Lower bounds from smaller clusters, for charges (−1, −3, +6, −2) of masses (10, 3, 1, 1) in a plane

Four point charges move in a continuous plane, with H = Σ pᵢ²/2mᵢ + Σᵢ<ⱼ qᵢqⱼ/rᵢⱼ and ħ = 1. Particles 1 to 4 have charges −1, −3, +6, −2 and masses 10, 3, 1, 1. E is the bottom of the spectrum, at zero total momentum. Labels such as 13 name groups of particles. Bound E by splitting H.

Bounds are rounded outwards (lower ones down, upper ones up). Gaps, and percentages of them, come from the printed numbers.

If H is split into pieces, E is at least the sum of their ground energies. An attraction −g/r with kinetic energy νk²/2, where the momentum k is conjugate to the separation, has the ground energy −2g²/ν. An isolated pair has ν = 1/mᵢ + 1/mⱼ:
attracting pairs | g | ν | energy alone
13 | 6 | 1.1 | −65.45
23 | 18 | 4/3 | −486
34 | 12 | 2 | −144

Drop the repulsions (12, 14, 24) and divide each particle's kinetic energy equally among its attractions. Rounded down, the pairs get ν₁₃ = 13/30; ν₂₃ = 2/3; ν₃₄ = 4/3, so E ≥ −2[36/(13/30) + 324/(2/3) + 144/(4/3)] ≥ −1354.2. Better, particle 3 gives 0.26 to 13 and 0.74 to 23. Then ν₁₃ = 0.36; ν₂₃ = 1.073; ν₃₄ = 1, and E ≥ −2[36/0.36 + 324/1.073 + 144/1] ≥ −1092.0.

At zero total momentum p₁ can be eliminated, and any combination Σcₙpₙ with cⱼ − cᵢ = 1 (and c₁ = 0) is conjugate to the separation of i and j. A semidefinite program picks
k₁₃ = 0.663p₂ + p₃ + 0.572p₄, ν₁₃ = 0.554
k₂₃ = −0.385p₂ + 0.615p₃ + 0.066p₄, ν₂₃ = 1.23
k₃₄ = −0.067p₂ − 0.227p₃ + 0.773p₄, ν₃₄ = 1.525
To three decimals, Σνk² is 0.433p₂² + 1.098p₃² + 1.098p₄² + 0.199p₂·p₃ + 0.2p₂·p₄ + 0.198p₃·p₄, and twice the kinetic energy is 0.433p₂² + 1.1p₃² + 1.1p₄² + 0.2p₂·p₃ + 0.2p₂·p₄ + 0.2p₃·p₄. Unrounded, the latter minus the former is positive semidefinite. So E ≥ −2[36/0.554 + 324/1.23 + 144/1.525] ≥ −845.7.

A triple can also keep part of a repulsion. Each takes a positive part of the kinetic form, which fixes its three ν (rounded here, with their shares of the isolated values; the rest of each is spent in triples that lack that pair). Its energy is at least inf (hφ)/φ for its Hamiltonian h and any φ > 0 (Barta). Here log φ is a polynomial of 255 terms in compactified distances, and Bernstein expansions verify the infimum. With optimized shares:
123: potential −4.56/r₁₃ − 8.82/r₂₃ + 3/r₁₂, with ν₁₃ = 0.6665 (61%), ν₂₃ = 0.6580 (49%), ν₁₂ = 0.2028 (47%). Its pair 23 alone would have −236.5, and the triple is above −262.00.
134: potential −1.44/r₁₃ − 3.24/r₃₄ + 2/r₁₄, with ν₁₃ = 0.1809 (16%), ν₃₄ = 0.5802 (29%), ν₁₄ = 0.2487 (23%). Its pair 34 alone would have −36.19, and the triple is above −36.76.
234: potential −9.18/r₂₃ − 8.76/r₃₄ + 6/r₂₄, with ν₂₃ = 0.6693 (50%), ν₃₄ = 1.2562 (63%), ν₂₄ = 0.6780 (51%). Its pair 23 alone would have −251.8, and the triple is above −280.69.
So E ≥ −262.00 − 36.76 − 280.69 ≥ −579.5.

From above, 200 correlated Gaussians give E ≤ −565.0, in ball arithmetic. Relative to that energy:
pieces | E ≥ | gap | seconds
pairs, equal shares | −1354.2 | 140% | –
pairs, tuned shares | −1092.0 | 93% | –
pairs, mixed momenta | −845.7 | 50% | 0.03
triples | −579.5 | 2.6% | 130
Thus −579.5 ≤ E ≤ −565.0, from the row for triples. Triples close 95% of the gap that pairs leave.

The rest is uncertified. The triples' own trial energies add up to −575.3, so up to about 29% of their gap comes from bounding them, and the rest from the splitting. With the repulsions dropped, the best triples would give about −821. In the Gaussian state the repulsion is 60.3 (12), 22.4 (14) and 85.2 (24), or 60% of the pairs' gap of 280.7. Each triple's mean in that state exceeds its bound. The last column is the loss, relative to |E|, of the best splitting without that triple and its copies.
triple | mean | excess, over all copies | loss without it
123 | −256.64 | 5.36 | 16%
134 | −32.58 | 4.18 | 4.2%
234 | −275.85 | 4.84 | 22%

The relaxations' optimal ⟨1/r⟩, beside the Gaussian state's:
pairs | coupling | pairs' optimum | triples' optimum | Gaussians
12 | +3 | dropped | 20 | 20.1
13 | −6 | 43.3 | 24 | 22.4
14 | +2 | dropped | 9.8 | 11.2
23 | −18 | 58.5 | 53 | 53.7
24 | +6 | dropped | 14 | 14.2
34 | −12 | 31.5 | 17 | 16.5